The binding threshold of a well with an algebraic tail in three dimensions

(a) A particle in three dimensions has H = −∇² + V with V = gP and P = 1/(1 + r²) − 5/(1 + r²)³ (ħ²/2m = 1). Enclose the coupling g* > 0 above which it has a negative level with angular momentum ℓ = 2.
(b) As in (a), with ℓ = 3.

Bounds are rounded outwards (lower ones down, upper ones up). Gaps and percentages come from the rounded numbers as printed.

(a) Writing ψ = r²Yf(r), with Y a spherical harmonic, makes f a radial function in 7 dimensions, with ∇²f = f″ + 6f′/r and weight r⁶. Put y = 1/(1 + r²) ∈ (0, 1], so that y′ = −2ry², r² = 1/y − 1 and P = y − 5y³. For real W(r), integrating ‖f′ + Wf‖² by parts gives H = A†A + U, with A = d/dr + W and U = V + div W − W², where div W = W′ + 6W/r. As A†A ≥ 0, H ≥ inf U, and a number lies under U if the difference can be written with no negative term. If U ≥ 0 at some g, nothing binds there or at any smaller g.

At g = 11, W = 13ry/2 has
  div W = 65y/2 + 13y² and W² = 169y/4 − 169y²/4
  U = 5y/4 + 221y²/4 − 55y³ = y²(221/4 − 55y) + 5y/4 ≥ 0
so g* ≥ 11.

At g = 20, W = r(7y + 6y²) has
  div W = 35y + 32y² + 24y³ and W² = 49y + 35y² − 48y³ − 36y⁴
  U = 6y − 3y² − 28y³ + 36y⁴ = y(y − 1/2)²(8 + 36y) + 4y(1 − y) ≥ 0
so g* ≥ 20.

At g = 22, W = r(23y/3 + 6y² − y³) has
  div W = 115y/3 + 100y²/3 + 23y³ − 6y⁴ and W² = 529y/9 + 299y²/9 − 214y³/3 − 98y⁴/3 + 13y⁵ − y⁶
  U = 14y/9 + y²/9 − 47y³/3 + 80y⁴/3 − 13y⁵ + y⁶ = y(y − 2/3)²[y(1 − y)(32/3 − y) + 377/108] + y/243 + 2y²/81 + y³/4 ≥ 0
so g* ≥ 22.

Take f = φ = y⁶. Averaging over the normalized φ², ⟨yⁿ⁺¹⟩/⟨yⁿ⟩ = (2n + 17)/(2(n + 12)), so ⟨y⟩ = 17/24, ⟨y²⟩ = 323/624 and ⟨y³⟩ = 323/832. Then
  kinetic = ⟨144y − 144y²⟩ = 102 − 969/13 = 357/13
  potential/g = ⟨y − 5y³⟩ = 17/24 − 1615/832 = −3077/2496
so it binds once g > (357/13)/(3077/2496) = 4032/181, and g* ≤ 4032/181 < 22.277.

So 22.000 ≤ g* ≤ 22.277, a gap of 1.3% of g* itself. Numerically (uncertified) g* ≈ 22.1551. On the same scale the lower bounds 11.000, 20.000 and 22.000 miss it by 50%, 9.7% and 0.70%, and the upper by 0.55%.

(b) Writing ψ = r³Yf(r), with Y a spherical harmonic, makes f a radial function in 9 dimensions, with ∇²f = f″ + 8f′/r and weight r⁸. For real W(r), integrating ‖f′ + Wf‖² by parts gives H = A†A + U, with A = d/dr + W and U = V + div W − W², where div W = W′ + 8W/r.

At g = 19, W = 9ry has
  div W = 63y + 18y² and W² = 81y − 81y²
  U = y + 99y² − 95y³ = y²(99 − 95y) + y ≥ 0
so g* ≥ 19.

At g = 37, W = r(10y + 7y²) has
  div W = 70y + 55y² + 28y³ and W² = 100y + 40y² − 91y³ − 49y⁴
  U = 7y + 15y² − 66y³ + 49y⁴ = y(y − 3/4)²(15/2 + 49y) + y(89/32 − 21y/16) ≥ 0
so g* ≥ 37.

Take f = φ = y⁸. Averaging over the normalized φ², ⟨yⁿ⁺¹⟩/⟨yⁿ⟩ = (2n + 23)/(2(n + 16)), so ⟨y⟩ = 23/32, ⟨y²⟩ = 575/1088 and ⟨y³⟩ = 1725/4352. Then
  kinetic = ⟨256y − 256y²⟩ = 184 − 2300/17 = 828/17
  potential/g = ⟨y − 5y³⟩ = 23/32 − 8625/4352 = −5497/4352
so it binds once g > (828/17)/(5497/4352) = 9216/239, and g* ≤ 9216/239 < 38.57.

So 37.00 ≤ g* ≤ 38.57, a gap of 4.1% of g* itself. Numerically (uncertified) g* ≈ 38.442. On the same scale the lower bounds 19.00 and 37.00 miss it by 51% and 3.8%, and the upper by 0.33%.